Mean inverse distances in the exact ground state of masses 2, 1 and ∞ and charges −3/4, −1 and 6

In the 3D continuum (ħ = 1), three particles with masses 2, 1 and ∞ and charges −3/4, −1 and 6 have
H = p₁²/4 + p₂²/2 + 3/(4r₁₂) − 9/(2r₁₃) − 6/r₂₃.
E is the bottom of the spectrum, with particle 3 fixed. Bound ⟨1/r₁₂⟩ and ⟨1/r₂₃⟩ in the ground state.

Final and intermediate bounds are rounded outwards (lower ones down, upper ones up), with their coefficients rounded in the safe direction and ⟨r₁₂⟩ up. Percentages come from the printed numbers.

1. A trial state. Any state's mean energy bounds E from above. Put r₁₂ = x + y, r₁₃ = x + z, r₂₃ = y + z, with volume r₁₂r₁₃r₂₃ dx dy dz. For the weight exp(−αx − βy − γz), let Π = αβγ. In units of 1/Π³, the overlap (the integral of 1) is 2(α + β + γ)(αβ + αγ + βγ) − 4Π, and the integral of 1/r₁₂ is 2α²β² + (α + β + γ)Π. By parts, ψ = e^(−F) has ⟨p²⟩ = ⟨∇²F⟩/2. Take ψ = exp(−11r₁₃/2 − 7r₂₃/2).
ψ² has (α, β, γ) = (11, 7, 18), Π = 1386 and overlap 2·36·401 − 4·1386 = 23328. 1/r₁₂ gives 2·77² + 49896 = 61754, 1/r₁₃ gives 2·198² + 49896 = 128304 and 1/r₂₃ gives 2·126² + 49896 = 81648.
Then p₁² gives (11/2)·128304 = 705672 and p₂² gives (7/2)·81648 = 285768. The kinetic energy is (1/4)·705672 + (1/2)·285768 = 319302 and the net attraction is −(3/4)·61754 + (9/2)·128304 + 6·81648 = 2041881/2.
Multiplying the exponents by λ gives ⟨H⟩ ≤ 13.6875λ² − 43.7645λ. At λ ≈ 1.599, E ≤ −43.7645²/(4·13.6875) ≤ −34.983. That's below the threshold −81/4, so a ground state exists.

2. Bazley's bound. Without 3/(4r₁₂) the ground state is exp(−9r₁₃ − 6r₂₃), at −81/4 − 18 = −153/4, and the next level is 27/2 higher. The bare ground state has ⟨r₁₂⟩ = 3/18 + 3/12 − (3·9² + 7·9·6 + 3·6²)/(2·15³) ≤ 0.3087, so by Cauchy–Schwarz 3/(4r₁₂) is at least (3/4)/0.3087 times its projector. That lifts this one state and leaves the next level where it is.
E ≥ −153/4 + min((3/4)/0.3087, 27/2) ≥ −35.821.

3. Varying the repulsion. The ground state is a trial state for H + s/r₁₂, so a lower bound L on that gives s⟨1/r₁₂⟩ ≥ L + 34.983.
s = −0.75: L = −153/4 = −38.25, so ⟨1/r₁₂⟩ ≤ 4.36.
s = −0.375: L = −153/4 + min((3/8)/0.3087, 27/2) ≥ −37.036, so ⟨1/r₁₂⟩ ≤ 5.48.
s = 1.65: L = −153/4 + min(2.4/0.3087, 27/2) ≥ −30.476, so ⟨1/r₁₂⟩ ≥ 2.73.
s = 3.35: L = −153/4 + min(4.1/0.3087, 27/2) ≥ −24.969, so ⟨1/r₁₂⟩ ≥ 2.98.
s = 5.35: L = −153/4 + min(6.1/0.3087, 27/2) = −24.75, so ⟨1/r₁₂⟩ ≥ 1.91.

4. Varying particle 2's attraction. The same works for H + s/r₂₃. For 1s exponents a and b, ⟨r₁₂⟩ = 3/(2a) + 3/(2b) − (3a² + 7ab + 3b²)/(2(a + b)³).
s = −3: the exponent becomes 9 and ⟨r₁₂⟩ ≤ 0.2431; L = −81/4 − 9²/2 + min((3/4)/0.2431, 15.1875) ≥ −57.665, so ⟨1/r₂₃⟩ ≤ 7.57.
s = −1: the exponent becomes 7 and ⟨r₁₂⟩ ≤ 0.2796; L = −81/4 − 7²/2 + min((3/4)/0.2796, 15.1875) ≥ −42.068, so ⟨1/r₂₃⟩ ≤ 7.09.
s = 1: the exponent becomes 5 and ⟨r₁₂⟩ ≤ 0.3514; L = −81/4 − 5²/2 + min((3/4)/0.3514, 9.375) ≥ −30.616, so ⟨1/r₂₃⟩ ≥ 4.36.
s = 3: the exponent becomes 3 and ⟨r₁₂⟩ ≤ 0.5339; L = −81/4 − 3²/2 + min((3/4)/0.5339, 3.375) ≥ −23.346, so ⟨1/r₂₃⟩ ≥ 3.87.

5. The virial theorem. The kinetic energy is T = −E ≥ 34.983, and dilating the bare bound −153/4 limits the attraction to 2√((153/4)T). The repulsion is the attraction less 2T, and that limit falls for T > 153/16, so ⟨1/r₁₂⟩ ≤ 2(√((153/4)·34.983) − 34.983)/(3/4) ≤ 4.26.

Result: 2.98 ≤ ⟨1/r₁₂⟩ ≤ 4.26 and 4.36 ≤ ⟨1/r₂₃⟩ ≤ 7.09. The trial state has 4.23 and 5.60, and the widths are 30.3% and 48.75% of those, against 2.4% for the energy. A large basis gives 4.14 and 5.64 (uncertified).

Second case. Three particles with masses 2, 1 and ∞ and charges −3/2, −1 and 6 have
H = p₁²/4 + p₂²/2 + 3/(2r₁₂) − 9/r₁₃ − 6/r₂₃.

1. A trial state. Take ψ = exp(−2r₁₃ − r₂₃/2).
ψ² has (α, β, γ) = (4, 1, 5), Π = 20 and overlap 2·10·29 − 4·20 = 500. 1/r₁₂ gives 2·4² + 200 = 232, 1/r₁₃ gives 2·20² + 200 = 1000 and 1/r₂₃ gives 2·5² + 200 = 250.
Then p₁² gives 2·1000 = 2000 and p₂² gives (1/2)·250 = 125. The kinetic energy is (1/4)·2000 + (1/2)·125 = 1125/2 and the net attraction is −(3/2)·232 + 9·1000 + 6·250 = 10152.
Multiplying the exponents by λ gives ⟨H⟩ ≤ 1.125λ² − 20.304λ. At λ = 9.024, E ≤ −20.304²/(4·1.125) ≤ −91.611. That's below the threshold −81, so a ground state exists.

2. Bazley's bound. Without 3/(2r₁₂) the ground state is exp(−18r₁₃ − 6r₂₃), at −81 − 18 = −99, and the next level is 27/2 higher. The bare ground state has ⟨r₁₂⟩ = 3/36 + 3/12 − (3·18² + 7·18·6 + 3·6²)/(2·24³) = 205/768, so by Cauchy–Schwarz 3/(2r₁₂) is at least (3/2)/(205/768) times its projector.
E ≥ −99 + min((3/2)/(205/768), 27/2) = −19143/205 ≥ −93.381.

3. Varying the repulsion. The ground state is a trial state for H + s/r₁₂, so a lower bound L on that gives s⟨1/r₁₂⟩ ≥ L + 91.611.
s = −1.5: L = −99, so ⟨1/r₁₂⟩ ≤ 4.93.
s = −0.75: L = −99 + min((3/4)/0.2670, 27/2) ≥ −96.192, so ⟨1/r₁₂⟩ ≤ 6.11.
s = 1: L = −99 + min(2.5/0.2670, 27/2) ≥ −89.637, so ⟨1/r₁₂⟩ ≥ 1.97.
s = 2.1: L = −99 + min(3.6/0.2670, 27/2) ≥ −85.517, so ⟨1/r₁₂⟩ ≥ 2.90.
s = 3.9: L = −99 + min(5.4/0.2670, 27/2) = −85.5, so ⟨1/r₁₂⟩ ≥ 1.56.

4. Varying particle 2's attraction. The same works for H + s/r₂₃.
s = −4: the exponent becomes 10 and ⟨r₁₂⟩ ≤ 0.1757; L = −81 − 10²/2 + min((3/2)/0.1757, 37.5) ≥ −122.463, so ⟨1/r₂₃⟩ ≤ 7.72.
s = −2: the exponent becomes 8 and ⟨r₁₂⟩ ≤ 0.2091; L = −81 − 8²/2 + min((3/2)/0.2091, 24) ≥ −105.827, so ⟨1/r₂₃⟩ ≤ 7.11.
s = 2: the exponent becomes 4 and ⟨r₁₂⟩ ≤ 0.3868; L = −81 − 4²/2 + min((3/2)/0.3868, 6) ≥ −85.123, so ⟨1/r₂₃⟩ ≥ 3.24.

5. The virial theorem. The kinetic energy is T = −E ≥ 91.611, and dilating the bare bound −99 limits the attraction to 2√(99T). The repulsion is the attraction less 2T, and that limit falls for T > 99/4, so ⟨1/r₁₂⟩ ≤ 2(√(99·91.611) − 91.611)/(3/2) ≤ 4.84.

Result: 2.90 ≤ ⟨1/r₁₂⟩ ≤ 4.84 and 3.24 ≤ ⟨1/r₂₃⟩ ≤ 7.11. The trial state has 4.19 and 4.51, and the widths are 46.3% and 85.8% of those, against 1.9% for the energy. A large basis gives 4.35 and 4.82 (uncertified).

Third case. Three particles with masses 2, 1 and ∞ and charges −2, −1 and 6 have
H = p₁²/4 + p₂²/2 + 2/r₁₂ − 12/r₁₃ − 6/r₂₃.

1. A trial state. Take ψ = exp(−3r₁₃ − r₂₃/2).
ψ² has (α, β, γ) = (6, 1, 7), Π = 42 and overlap 2·14·55 − 4·42 = 1372. 1/r₁₂ gives 2·6² + 588 = 660, 1/r₁₃ gives 2·42² + 588 = 4116 and 1/r₂₃ gives 2·7² + 588 = 686.
Then p₁² gives 3·4116 = 12348 and p₂² gives (1/2)·686 = 343. The kinetic energy is (1/4)·12348 + (1/2)·343 = 6517/2 and the net attraction is −2·660 + 12·4116 + 6·686 = 52188.
Multiplying the exponents by λ gives ⟨H⟩ ≤ 2.375λ² − 38.0379λ. At λ ≈ 8.008, E ≤ −38.0379²/(4·2.375) ≤ −152.30. That's below the threshold −144, so a ground state exists.

2. Bazley's bound. Without 2/r₁₂ the ground state is exp(−24r₁₃ − 6r₂₃), at −144 − 18 = −162, and the next level is 27/2 higher. The bare ground state has ⟨r₁₂⟩ = 3/48 + 3/12 − (3·24² + 7·24·6 + 3·6²)/(2·30³) ≤ 0.2599, so by Cauchy–Schwarz 2/r₁₂ is at least 2/0.2599 times its projector.
E ≥ −162 + min(2/0.2599, 27/2) ≥ −154.31.

3. Varying the repulsion. The ground state is a trial state for H + s/r₁₂, so a lower bound L on that gives s⟨1/r₁₂⟩ ≥ L + 152.30.
s = −2: L = −162, so ⟨1/r₁₂⟩ ≤ 4.85.
s = −1: L = −162 + min(1/0.2599, 27/2) ≥ −158.16, so ⟨1/r₁₂⟩ ≤ 5.86.
s = 0.8: L = −162 + min(2.8/0.2599, 27/2) ≥ −151.23, so ⟨1/r₁₂⟩ ≥ 1.33.
s = 1.5: L = −162 + min(3.5/0.2599, 27/2) ≥ −148.54, so ⟨1/r₁₂⟩ ≥ 2.50.
s = 3.2: L = −162 + min(5.2/0.2599, 27/2) = −148.5, so ⟨1/r₁₂⟩ ≥ 1.18.

4. Varying particle 2's attraction. The same works for H + s/r₂₃.
s = −4: the exponent becomes 10 and ⟨r₁₂⟩ ≤ 0.1654; L = −144 − 10²/2 + min(2/0.1654, 37.5) ≥ −181.91, so ⟨1/r₂₃⟩ ≤ 7.41.
s = −2: the exponent becomes 8 and ⟨r₁₂⟩ ≤ 0.2002; L = −144 − 8²/2 + min(2/0.2002, 24) ≥ −166.01, so ⟨1/r₂₃⟩ ≤ 6.86.
s = 2: the exponent becomes 4 and ⟨r₁₂⟩ ≤ 0.3818; L = −144 − 4²/2 + min(2/0.3818, 6) ≥ −146.77, so ⟨1/r₂₃⟩ ≥ 2.76.

5. The virial theorem. The kinetic energy is T = −E ≥ 152.30, and dilating the bare bound −162 limits the attraction to 2√(162T). The repulsion is the attraction less 2T, and that limit falls for T > 81/2, so ⟨1/r₁₂⟩ ≤ 2(√(162·152.30) − 152.30)/2 ≤ 4.78.

Result: 2.50 ≤ ⟨1/r₁₂⟩ ≤ 4.78 and 2.76 ≤ ⟨1/r₂₃⟩ ≤ 6.86. The trial state has 3.85 and 4.00, and the widths are 59.2% and 102.5% of those, against 1.3% for the energy. A large basis gives 4.01 and 4.24 (uncertified).